Moment hierarchy for the spin-1/2 XXZ model on the simplex-decorated square lattice, J = (1, 1, 1), Δ = 0.5

Spins 1/2 with Pauli matrices X, Y, Z sit on the infinite square lattice with every site replaced by a fully connected group of sites, one for each of its bonds. Its 2D cell has four sites (A1 to A4), and A2(0,−1) is A2 shifted by (0,−1) cells. Each cell's eight bonds form three symmetry classes:
class 1, J₁ = 1: A1–A3, A1–A4, A2–A3, A2–A4 (making squares)
class 2, J₂ = 1: A1–A2, A3–A4 (making dimers)
class 3, J₃ = 1: A1–A2(0,−1), A3–A4(1,0) (making dimers)
H = Σ J (XᵢXⱼ + YᵢYⱼ + Δ ZᵢZⱼ) counts each bond once, with Δ = 0.5. Bound the ground-state energy per site, e.

Bounds and proved ranges are rounded outwards (lower ends down, upper ends up). Gaps and percentages come from the printed numbers.

Let t₁, t₂, t₃ be the means of ⟨XX + YY⟩ over each class and z₁, z₂, z₃ those of ⟨ZZ⟩ over each class. Then e = t₁ + 0.5 t₂ + 0.5 t₃ + 0.5 z₁ + 0.25 z₂ + 0.25 z₃. Averaged over spin rotations about z, a bond has ⟨XX⟩ = ⟨YY⟩ = t/2. One bond splits into blocks with ZZ = −1 and 1, with levels −2.5, 1.5, 0.5. Term by term, e ≥ −2 × 2.5 = −5.0000.

Any state bounds e from above. These repeat a unit along the given cell vectors, perhaps with commuting or disjoint gates on top, so that interval arithmetic can evaluate them on the infinite lattice.
optimized unit | repeated by | e ≤
four unentangled spins | (1,0) (0,1) | −1 + 10⁻⁶
four spins with 8 commuting gates exp(−iθSᶻSᶻ), one a bond, in local axes | (1,0) (0,1) | −1.4519
one 16-site cluster | (2,0) (0,2) | −1.4524
one 16-site cluster joined by four 4-site gates | (2,0) (0,2) | −1.5536

The matrix ⟨P†Q⟩ over any list of operators is positive semidefinite in every state. A ground state averaged over symmetries keeps its energy, so entries can be equated under translations and 8 point operations, and many vanish or coincide by spin symmetries and time reversal. Optimizing over the remaining entries, or moments, is a semidefinite program, whose dual certificate is verified in interval arithmetic. The list is centred on A1, with 1 included, and reach is the sum of an operator's sites' distances from the centre, in bonds. For example, with A1, A3, A2, A2(0,−1) as sites 0 to 3, the matrix's real part includes
P \ Q | X₀ | X₁ | X₂ | iZ₀Y₂ | iZ₀Y₃
X₀ | 1 | (1/2)t₁ | (1/2)t₂ | (1/2)t₂ | (1/2)t₃
X₁ | (1/2)t₁ | 1 | (1/2)t₁ | 0 | 0
X₂ | (1/2)t₂ | (1/2)t₁ | 1 | −z₂ | 0
iZ₀Y₂ | (1/2)t₂ | 0 | −z₂ | 1 | ⟨Y₂Y₃⟩
iZ₀Y₃ | (1/2)t₃ | 0 | 0 | ⟨Y₂Y₃⟩ | 1

rung | operators added (how many) | moments | e ≥ | relative gap to −1.5536 | seconds
1 | X, Y, Z to reach 1 (15); H's own bond strings to reach 1 (12) | 10 | −1.8338 | 18% | <0.1
2 | X, Y, Z to reach 3 (69); H's own bond strings to reach 5 (84) | 361 | −1.8338 | 18% | 0.2
3 | other Pauli strings on bonds to reach 4 (96) | 505 | −1.7443 | 12% | 0.2
4 | products of spins two steps apart to reach 3 (135) | 1213 | −1.7375 | 12% | 1
5 | three-spin products to reach 2 (162) | 1383 | −1.7139 | 10% | 2
6 | H's own bond strings to reach 6 (111); other Pauli strings on bonds to reach 8 (396); three-spin products to reach 4 (513) | 4133 | −1.6740 | 7.7% | 33
Three-spin products live on connected triples.

Starting from rung 5's −1.7139, each group of operators is either dropped or extended by one shell, and the extensions' gains were used to choose rung 6:
operators | e ≥ if dropped | next reach (how many) | moments | e ≥ if extended
X, Y, Z | −1.7303 | 4 (117) | 1815 | −1.7136
H's own bond strings | −1.7311 | 6 (111) | 1504 | −1.7122
other Pauli strings on bonds | −1.7305 | 5 (168) | 1743 | −1.6927
products of spins two steps apart | −1.7200 | 4 (243) | 2142 | −1.7134
three-spin products | −1.7375 | 3 (351) | 1754 | −1.6879
Dropping three-spin products costs most, 0.0236 or 15% of that rung's gap. Of the extensions that were run, that of three-spin products gains most, 0.026 or 16% of that rung's gap.

Rung 6 raises the −5.0000 found by hand to −1.6740, with a separate certificate that isn't printed. So −1.6740 ≤ e ≤ −1.5536, which is 0.5536 to 0.6740 below the unentangled state's −1. Diagonalizing 16 sites with periods (2,0) (0,2) gives an uncertified −1.7171, which the lower bound rules out for the infinite lattice. Minimizing and maximizing a mean under rung 5 and e ≤ −1.5536 bounds it too.
symmetry-averaged mean | rung 6, uncertified | best trial state | proved range
t₁ | −0.428 | −0.473 | −1.240 to 0.033
t₂ | −0.428 | −0.170 | −1.694 to 0.871
t₃ | −1.486 | −1.456 | not run
z₁ | −0.170 | −0.180 | not run
z₂ | −0.170 | −0.085 | not run
z₃ | −0.646 | −0.622 | −0.942 to −0.127
XX on A1–A3(−1,0) (2 steps) | 0.141 | not run | −0.068 to 0.438
XX on A1–A1(0,1) (2 steps) | 0.141 | not run | −0.410 to 0.527
XX on A1–A1(1,0) (3 steps) | 0.026 | not run | −0.602 to 0.564
XX on A1–A3(−1,−1) (3 steps) | −0.144 | not run | not run
XX on A1–A2(1,−1) (4 steps) | −0.024 | not run | not run

At other values of Δ, rung 5 and a state with commuting gates, its repeating unit and angles chosen afresh for each row, give these bounds, beside some of the rung's uncertified means:
Δ | e ≥ | e ≤ | relative gap | z₁ | z₂ | z₃ | XX on A1–A3(−1,0)
−0.1 | −1.3962 | −1.2186 | 15% | −0.12 | −0.12 | −0.56 | 0.18
0.1 | −1.4925 | −1.2887 | 16% | −0.14 | −0.14 | −0.59 | 0.17
0.3 | −1.5990 | −1.3673 | 17% | −0.17 | −0.17 | −0.61 | 0.16
0.7 | −1.8365 | −1.5411 | 19% | −0.20 | −0.20 | −0.67 | 0.13
0.9 | −1.9659 | −1.6338 | 20% | −0.21 | −0.21 | −0.70 | 0.12
1.3 | −2.2423 | −1.9072 | 18% | −0.23 | −0.23 | −0.75 | 0.11